Order of two Bloch levels at k = (1/2, 1/2, 0) in a body-centred orthorhombic lattice with space group Iba2

A particle in the infinite continuum has H = −∇² + V, with

V = −1.5 C₁ + 1.5 C₂ + 2 C₃
C₁ = sin 2z
C₂ = cos x cos y
C₃ = sin x sin 2y cos z

The coordinates are the phases bᵢ·r of the conventional cell's reciprocal basis, so ∇² = ∂x² + 1.5∂y² + 0.5∂z², with energies in units of ħ²b₁²/2m. Reciprocal vectors G = (h, j, l) have integer entries with h + j + l even, and |G|² = h² + 1.5j² + 0.5l².

At Bloch vector k = (1/2, 1/2, 0), sector A is even under (x, y, z) → (−x, −y, z). Sector B is odd under (−x, −y, z). Bound their lowest levels, E_A and E_B, and Δ = E_B − E_A.

Bounds are rounded outwards (lower ones down, upper ones up), and each term in a sum's upper bound is rounded up. Percentages, and bounds on Δ for this V, come from the printed numbers.

Term by term V ≥ −(1.5×1 + 1.5×1 + 2×1) = −5, and subdividing the cell proves V ≥ v = −3.4.

Sector A has symmetrized waves of kinetic energy 0.625, 1.125, 1.125, …, of which nine are needed.

function | kinetic energy t | mean square
f₁ = cos(x/2 + y/2) | 0.625 | 1/2
f₂ = cos(3x/2 − y/2) | 2.625 | 1/2
f₃ = cos(x/2 + y/2) sin 2z | 2.625 | 1/4
f₄ = cos(x/2 − 3y/2) | 3.625 | 1/2
f₅ = cos(x/2 + 3y/2) cos z | 4.125 | 1/4
f₆ = cos(3x/2 + 3y/2) | 5.625 | 1/2
f₇ = cos(3x/2 − 3y/2) cos z | 6.125 | 1/4
f₈ = cos(x/2 − 5y/2) cos z | 10.125 | 1/4
f₉ = cos(3x/2 + 5y/2) cos z | 12.125 | 1/4

C₁f₁ = f₃
C₂f₁ = (1/4) f₁ + (1/4) f₂ + (1/4) f₄ + (1/4) f₆
C₃f₁ = −(1/4) f₅ + (1/4) f₇ + (1/4) f₈ − (1/4) f₉
Vf₁ = 0.375 f₁ + 0.375 f₂ − 1.5 f₃ + 0.375 f₄ − 0.5 f₅ + 0.375 f₆ + 0.5 f₇ + 0.5 f₈ − 0.5 f₉

So f₁ has energy θ = 0.625 + 0.375 = 1, and squared couplings (after normalization) w₂ = 0.375² = 0.140625, w₃ = 1.5²/2 = 1.125, w₄ = 0.375² = 0.140625, w₅ = 0.5²/2 = 0.125, w₆ = 0.375² = 0.140625, w₇ = 0.5²/2 = 0.125, w₈ = 0.5²/2 = 0.125 and w₉ = 0.5²/2 = 0.125. Orthogonal to f₁, H ≥ t + v ≥ 1.125 − 3.4 = −2.275. By the Schur complement, any E below −2.275 with Σ w/(t + v − E) ≤ θ − E is a lower bound. At E = −2.28 the sum is 1.265625/1.505 + 0.140625/2.505 + 0.125/3.005 + 0.140625/4.505 + 0.125/5.005 + 0.125/9.005 + 0.125/11.005 ≤ 0.841 + 0.057 + 0.042 + 0.032 + 0.025 + 0.014 + 0.012 = 1.023, and θ − E = 3.28, so E_A ≥ −2.28. Temple's inequality gives nothing from f₁, since −2.275, the bound on the sector's second level, doesn't exceed θ. V averages 0.375 in f₃, so f₁ + u f₃ has energy (1 − 1.5 u + 1.5 u²)/(1 + 0.5 u²), and u = 0.61 gives E_A ≤ 0.55.

Sector B starts at t = 0.625, 1.125, 1.125, …, of which nine are needed.

function | t | mean square
g₁ = sin(x/2 + y/2) | 0.625 | 1/2
g₂ = sin(3x/2 − y/2) | 2.625 | 1/2
g₃ = sin(x/2 + y/2) sin 2z | 2.625 | 1/4
g₄ = sin(x/2 − 3y/2) | 3.625 | 1/2
g₅ = sin(x/2 + 3y/2) cos z | 4.125 | 1/4
g₆ = sin(3x/2 + 3y/2) | 5.625 | 1/2
g₇ = sin(3x/2 − 3y/2) cos z | 6.125 | 1/4
g₈ = sin(x/2 − 5y/2) cos z | 10.125 | 1/4
g₉ = sin(3x/2 + 5y/2) cos z | 12.125 | 1/4

C₁g₁ = g₃
C₂g₁ = −(1/4) g₁ + (1/4) g₂ − (1/4) g₄ + (1/4) g₆
C₃g₁ = (1/4) g₅ + (1/4) g₇ − (1/4) g₈ − (1/4) g₉
Vg₁ = −0.375 g₁ + 0.375 g₂ − 1.5 g₃ − 0.375 g₄ + 0.5 g₅ + 0.375 g₆ + 0.5 g₇ − 0.5 g₈ − 0.5 g₉

Here θ = 0.625 − 0.375 = 0.25, and w₂ = 0.375² = 0.140625, w₃ = 1.5²/2 = 1.125, w₄ = 0.375² = 0.140625, w₅ = 0.5²/2 = 0.125, w₆ = 0.375² = 0.140625, w₇ = 0.5²/2 = 0.125, w₈ = 0.5²/2 = 0.125 and w₉ = 0.5²/2 = 0.125. E must stay below 1.125 − 3.4 = −2.275. At E = −2.28 the sum is 1.265625/1.505 + 0.140625/2.505 + 0.125/3.005 + 0.140625/4.505 + 0.125/5.005 + 0.125/9.005 + 0.125/11.005 ≤ 0.841 + 0.057 + 0.042 + 0.032 + 0.025 + 0.014 + 0.012 = 1.023, and θ − E = 2.53, so E_B ≥ −2.28. Temple fails, as −2.275 ≤ θ. V averages −0.375 in g₃, so g₁ + u g₃ has energy (0.25 − 1.5 u + 1.125 u²)/(1 + 0.5 u²), and u = 0.61 gives E_B ≤ −0.20.

So far −2.83 ≤ Δ ≤ 2.08, which leaves the order open. Now let P project on a sector's n functions of least kinetic energy, listed above or not. Ritz's upper bound ignores the rest. Schur's lower bound keeps the couplings to them, but lowers V to −3.4 among them. Aronszajn's lowers W = V + 3.4 ≥ 0 to WP(PWP)⁻¹PW, and also bounds the second level, which Temple's inequality needs.

sector | n | Ritz (upper) | Schur | Aronszajn | Temple | (upper − best lower)/splitting | time
A | 1 | 1.00 | −2.28 | −2.28 | no bound | 471% | 4 ms
A | 3 | 0.76 | −1.38 | −1.07 | no bound | 263% | 4 ms
A | 8 | 0.49 | −0.25 | −0.12 | no bound | 88% | 5 ms
A | 18 | 0.36 | 0.21 | 0.23 | no bound | 19% | 6 ms
A | 41 | 0.288 | 0.271 | 0.272 | −1.625 | 2.3% | 11 ms
A | 93 | 0.2766 | 0.2754 | 0.2754 | 0.0636 | 0.17% | 31 ms
A | 213 | 0.275618 | 0.275577 | 0.275578 | 0.263355 | 0.0057% | 0.1 s
B | 1 | 0.25 | −2.28 | −2.28 | no bound | 364% | 4 ms
B | 3 | 0.01 | −1.57 | −1.25 | no bound | 181% | 4 ms
B | 8 | −0.24 | −0.70 | −0.60 | no bound | 52% | 6 ms
B | 18 | −0.359 | −0.454 | −0.446 | −37.190 | 13% | 5 ms
B | 41 | −0.405 | −0.425 | −0.424 | −2.583 | 2.7% | 11 ms
B | 93 | −0.41965 | −0.42033 | −0.42031 | −0.54259 | 0.095% | 27 ms
B | 213 | −0.420219 | −0.420240 | −0.420239 | −0.426560 | 0.0029% | 0.2 s

Hence −0.695857 ≤ Δ ≤ −0.695797, and B is lower. Among all the levels at this k (uncertified), E_A is band 3 and E_B is band 1.

First-order perturbation theory gives Δ = −0.75. Second order gives 1 − 1.265625/2 − 0.140625/3 − 0.125/3.5 − 0.140625/5 − 0.125/5.5 − 0.125/9.5 − 0.125/11.5 ≈ 0.2097 for A, which is provably too low, by about 9.5% of |Δ|. For B it gives 0.25 − 1.265625/2 − 0.140625/3 − 0.125/3.5 − 0.140625/5 − 0.125/5.5 − 0.125/9.5 − 0.125/11.5 ≈ −0.5403, which is provably too low, by about 17% of |Δ|.

By Hellmann–Feynman, ⟨C⟩ is a level's slope in that term's amplitude. The means in the converged states are uncertified, and the last column is proved.

term | mean in f₁ | in state A | in g₁ | in state B | Δ without the term
C₁ | 0 | 0.54 | 0 | 0.54 | [−0.698, −0.697]
C₂ | 1/4 | 0.04 | −1/4 | −0.41 | [−0.000028, 0.000028]
C₃ | 0 | −0.11 | 0 | −0.07 | [−0.744, −0.743]